Delsarte–Yudin and Cohn–Woo three-point bounds for 24 axes on ℝP³ with the Riesz repulsion 1/r^(3/2)

N = 24 undirected axes in ℝ⁴ act as classical particles. Two at an angle θ have the distance r = sin θ. (As unit quaternions they are orientations of a rigid body, and θ is half the rotation angle.) The energy E sums 1/r^(3/2) over all 276 pairs, and E₀ is its minimum.

Bounds are rounded outwards (lower ones down, upper ones up). The percentages that pairs and triples leave or close come from the printed bounds, and shares of the slack are rounded so that they add up.

With t = cos²θ, a pair has f(t) = 1/(1 − t)^(3/4). The zonal polynomials of ℝP³ are P₁ = (4t − 1)/3, P₂ = (16t² − 12t + 1)/5, P₃ = (64t³ − 80t² + 24t − 1)/7, P₄ = (256t⁴ − 448t³ + 240t² − 40t + 1)/9, … By the addition theorem, each structure factor S_k = 1 + (1/12) Σ_pairs P_k(t) is a sum of squares. For h = Σ c_k P_k,
E = 288 c₀ − 12 h(1) + Σ_pairs (f − h) + 12 Σ_(k≥1) c_k S_k,
so E₀ ≥ 288 c₀ − 12 h(1) if h ≤ f and c₁, c₂, … ≥ 0.

Where should h touch f? The uniform moments are ⟨t^j⟩ = 1/4, 1/8, 5/64, 7/128, … If S₁ to S_m vanished, a particle's 23 partners would have Σ t^j = 24⟨t^j⟩ − 1 = 5, 2, 7/8, 5/16, … up to j = m. Rule m, the Gauss or Radau quadrature for these sums, puts w partners at each root t of a polynomial. As f's derivatives are nonnegative, its Hermite interpolant there is an h ≤ f. Each has c_k ≥ 0, and proves E₀ ≥ 12 Σ w f. The last column is the rule's own 1 + Σ w P_(m+1)(t), which no real configuration can make negative. All entries are calculated from the unrounded t and w.
m | polynomial | t (w) | f(t) | lower bound | S_(m+1)
1 | 23t − 5 | 5/23 (23) | 1.202 | 331.7 | −2.9
2 | t(5t − 2) | 0 (10.5), 2/5 (12.5) | 1.000, 1.467 | 346.02 | −0.69
3 | 56t² − 27t + 1 | 0.040 (12.86), 0.442 (10.14) | 1.031, 1.548 | 347.586 | 2.1
At m = 4, the rule has a root outside (0, 1). Rule 3 has S₅ = 1.9, S₆ = −0.93, S₇ = 2.0, S₈ = 1.0, S₉ = 1.3. Imposing S_k ≥ 0 up to k = 16 gives 347.679.

For an explicit h of degree 3, round the nodes to 0.05, 0.05, 0.45, 0.45 (doubled where h is tangent). Calculated unrounded and shown to 5 decimals, f's divided differences are
order 0: 1.03922, 1.03922, 1.56577, 1.56577
order 1: 0.82044, 1.31638, 2.13514
order 2: 1.23985, 2.04691
order 3: 2.01765
h = 1.03922 + 0.82044(t − 0.05) + 1.23985(t − 0.05)² + 2.01765(t − 0.05)²(t − 0.45)
= 0.99903 + 0.79229t + 0.13014t² + 2.01765t³
= 1.371 + 1.51862 P₁ + 0.82882 P₂ + 0.22068 P₃.
Here f − h = (t − 0.05)²(t − 0.45)² f⁽⁴⁾(ξ)/24 ≥ 0, h(1) = 3.9391 and E₀ ≥ 347.57.

Could real particles follow rule 3? Call its shells A, B. The polynomials ℓ_a = Σ ℓ_ak P_k that are 1 on shell a and 0 on the others are 0.4778 − 1.869 P₁, 0.5222 + 1.869 P₁. Sums of their products would be uniform averages, so a pair in shell c, at t, would carry 24 Σ ℓ_ak ℓ_bk P_k(t)/n_k − ℓ_a(1)δ_bc − ℓ_b(1)δ_ac triangles with the other sides a and b, where n_k = 1, 9 counts harmonics. The table uses the unrounded t and ℓ.
ab on c | Gram determinant (best signs) | count
AA on A | 0.895 | 5.657
AB on A | 0.531 | 6.2
BB on A | 0.254 | 3.943
AA on B | 0.531 | 7.859
AB on B | 0.254 | 4.998
BB on B | 0.262 | 4.145
The counts aren't all integers.

For three distinct particles x, y, z let u = x·y, v = x·z, p = y·z − uv and q = (1 − u²)(1 − v²). The zonal polynomials of the azimuths about x become Q₀ = 1, Q₁ = p, Q₂ = (3p² − q)/2, Q₃ = (5p³ − 3pq)/2, Q₄ = (35p⁴ − 30p²q + 3q²)/8, Q₅ = (63p⁵ − 70p³q + 15pq²)/8, … Averaged over triples, for i, j of the parity of k, M_k[i, j] = 22⟨u^i v^j Q_k⟩ + ⟨u^(i+j) (1 − u²)^k⟩ is positive semidefinite, by the same addition theorem, and the Gram determinant requires q ≥ p². A semidefinite program adds this up to total degree D, and interval arithmetic verifies its bound.
D | moments | nearest shells t (w) with w > 0.06, uncertified | lower bound | seconds
12 | 33 | 0 (5.7), 0.09 (7.6), 0.45 (9.7) | no gain | 0.3
16 | 63 | 0 (4.3), 0.04 (5.2), 0.13 (4), 0.45 (9.2), 0.53 (0.4) | 347.737 | 0.8
20 | 107 | 8×10⁻⁵ (6), 0.06 (4), 0.14 (3.4), 0.36 (1.5), 0.46 (8) | 347.7788 | 3.7
24 | 168 | …, 0.02 (2.4), 0.11 (5), 0.24 (1.1), 0.44 (6.3), 0.48 (2.7) | 347.7918 | 19

The best of 1000 numerical descents has, numerically, the same distances around every particle. Its pairs lie at t = 0 (×60), 0.033 (×48), 1/8 (×48), 3/8 (×48), 0.467 (×48), 1/2 (×24), where f = 1.000, 1.026, 1.105, 1.423, 1.602, 1.682 (at the unrounded t). Its verified energy gives 347.7918 ≤ E₀ ≤ 347.8416. Random positions average 421.04, so the correlation energy (the amount that the upper bound saves) is 73.20. Pairs alone leave 0.22% of the correlation energy. Triples close 0% of that at D = 12, 35.7% at D = 16, 61.4% at D = 20 and 69.4% at D = 24, leaving 0.068%.

At D = 20 the gain over pairs (uncertified) falls to 94% without M₀, 62% without M₁, 60% without M₂, 70% without M₃ and 93% without M₄. It stays above 95% without any one of q ≥ p² and M₅. These tests don't cover the other constraints. At D = 24, S₁ to S₇ are 0, 0, 0.0034, 2.3, 1.1, 0.41, 0.53 in the relaxed optimum (where 0 means under 10⁻⁴) and 0, 0, 0, 2.3, 1.1, 0.35, 0.80 in the trial. On the trial, the certificate's slack comes from penalized triangles (43%), M₄ (20%), M₂ (14%), M₅ (8%), M₆ (7%) and smaller terms (8%). No pair's slack can exceed the gap, so interval bounds on it show that a ground state has every r ≥ 0.33.